Handy–Bessis bounds for the potential 0.5r⁴ inside a hard wall at r = 2 (three dimensions, ℓ = 1)

A particle in three dimensions has H = ½p² + V(r) inside a hard wall at r = 2, with V = 0.5r⁴ and ħ = m = 1. Its angular momentum is ℓ = 1. Bound the lowest level of this sector, E₀.

Bounds, including derived ones, are rounded outwards (lower ones down, upper ones up). Widths come from the printed numbers.

The reduced radial function u obeys −0.5u″ + Uu = Eu, with U = r⁻² + 0.5r⁴, and vanishes at the origin like r². The lowest state has no node, so μₜ = ∫rᵗ Gu dr, with G = r², are the moments of a positive measure. For a test function Gh, (H − E)Gh = GR with
  R = −0.5h″ − 2r⁻¹h′ + (0.5r⁴ − E)h.
At E = E₀, ∫GRu dr = −σh(2), where σ = 0.5r² |u′| at r = 2. Taking h = rᵗ gives
  0.5μₜ₊₄ − Eμₜ − 0.5t(t + 3)μₜ₋₂ + σ·2ᵗ = 0
With μ₀ = 1, in terms of E, μ₁, μ₋₁, μ₂, μ₃ and μ₄,
  σ = E − 0.5μ₄
  μ₅ = −4E + 2Eμ₁ + 4μ₋₁ + 2μ₄
  μ₆ = 10 − 8E + 2Eμ₂ + 4μ₄
  μ₇ = −16E + 18μ₁ + 2Eμ₃ + 8μ₄

Their Hankel matrix must be positive, also when weighted by 2r⁻¹ − 1. For instance,
  μ₃μ₅ − μ₄² = −4Eμ₃ + 2Eμ₁μ₃ + 2μ₃μ₄ + 4μ₃μ₋₁ − μ₄² ≥ 0
  μ₄μ₆ − μ₅² = −16E² + 16E²μ₁ + 10μ₄ + 8Eμ₄ + 32Eμ₋₁ − 4E²μ₁² − 8Eμ₁μ₄ − 16Eμ₁μ₋₁ + 2Eμ₂μ₄ − 16μ₄μ₋₁ − 16μ₋₁² ≥ 0
Where that fails, some h has R > 0 and is not negative at a wall, which the integral above forbids at E₀. At E = 2.7,
  h = r² − 5r + 6.1
  h′ = 2r − 5
  h″ = 2
  R = 0.5r⁶ − 2.5r⁵ + 3.05r⁴ − 2.7r² + 13.5r − 21.47 + 10r⁻¹
R is positive for 0 < r < 2, with minimum 0.36 at r ≈ 0.955. As h > 0 too, the local energy E + R/h exceeds E, and E₀ > 2.7 (Barta).
At E = 3.5,
  h = −r⁴ + 5.6r³ − 8.8r² − 0.9r + 8.21
  h′ = −4r³ + 16.8r² − 17.6r − 0.9
  h″ = −12r² + 33.6r − 17.6
  R = −0.5r⁸ + 2.8r⁷ − 4.4r⁶ − 0.45r⁵ + 7.605r⁴ − 19.6r³ + 44.8r² − 47.25r + 15.265 + 1.8r⁻¹
R is positive for 0 < r < 2, with minimum 0.042 at r ≈ 1.07. Also h > 0, so E₀ > 3.5.
At E = 3.8,
  h = r⁴ − 5.9r³ + 10.8r² − 3.8r − 4.395
  h′ = 4r³ − 17.7r² + 21.6r − 3.8
  h″ = 12r² − 35.4r + 21.6
  R = 0.5r⁸ − 2.95r⁷ + 5.4r⁶ − 1.9r⁵ − 5.9975r⁴ + 22.42r³ − 55.04r² + 67.54r − 37.299 + 7.6r⁻¹
R is positive for 0 < r < 2, with minimum 0.010 at r ≈ 1.40. Here h(2) = 0.005, and h changes sign just inside the wall. Kept only where h < 0, so that hR < 0, the test function is a trial state of energy below E, so E₀ < 3.8.
The table has the best bounds found as more moments are used, each with an exactly checked h. Diagonalization guides the search for E. The interval's width is relative to the first excitation energy in this sector, E₁ − E₀ ≈ 5.31.

moments up to | matrix size | E₀ | width | seconds
r⁴ | 3 | ≥ −0.1 | — | 0.06
r⁶ | 4 | ≥ 2.9 | — | 0.08
r⁸ | 5 | [3.55, 3.77] | 0.041 | 0.1
r¹⁰ | 6 | [3.674, 3.696] | 0.0041 | 0.1
r¹² | 7 | [3.6798, 3.6832] | 6.4×10⁻⁴ | 0.1
r¹⁴ | 8 | [3.68203, 3.68227] | 4.5×10⁻⁵ | 0.2
r¹⁶ | 9 | [3.682103, 3.682127] | 4.5×10⁻⁶ | 0.2
r²⁰ | 11 | [3.68211772, 3.68211778] | 1.1×10⁻⁸ | 0.2

With moments up to r⁸: without the matrix weighted by 2r⁻¹ − 1, only E₀ ≥ 2.2 is found.

Let E* be the lowest level for ℓ = 2. With test functions r³ h, and now μₜ = ∫rᵗ r³ u dr and σ = 0.5r³ |u′| at r = 2,
  R = −0.5h″ − 3r⁻¹h′ + (0.5r⁴ − E)h
  0.5μₜ₊₄ − Eμₜ − 0.5t(t + 5)μₜ₋₂ + σ·2ᵗ = 0
  σ = E − 0.5μ₄
  μ₅ = −4E + 2Eμ₁ + 6μ₋₁ + 2μ₄
  μ₆ = 14 − 8E + 2Eμ₂ + 4μ₄
At E = 5.57,
  h = −r⁴ + 5.3r³ − 7.5r² − 2.3r + 8.202
  h′ = −4r³ + 15.9r² − 15r − 2.3
  h″ = −12r² + 31.8r − 15
  R = −0.5r⁸ + 2.65r⁷ − 3.75r⁶ − 1.15r⁵ + 9.671r⁴ − 29.521r³ + 59.775r² − 50.789r + 6.81486 + 6.9r⁻¹
R is positive for 0 < r < 2, with minimum 0.0078 at r ≈ 1.13. Also h > 0, so E* > 5.57.
At E = 6,
  h = r⁴ − 5.8r³ + 10.2r² − 2.84r − 4.718
  h′ = 4r³ − 17.4r² + 20.4r − 2.84
  h″ = 12r² − 34.8r + 20.4
  R = 0.5r⁸ − 2.9r⁷ + 5.1r⁶ − 1.42r⁵ − 8.359r⁴ + 34.8r³ − 79.2r² + 86.64r − 43.092 + 8.52r⁻¹
R is positive for 0 < r < 2, with minimum 0.0095 at r ≈ 1.40. Here h(2) = 0.002, and h changes sign just inside the wall, so E* < 6.
Moments up to r²⁰ put E* in [5.71254407, 5.71254412], and E* − E₀ in [2.03042629, 2.03042640].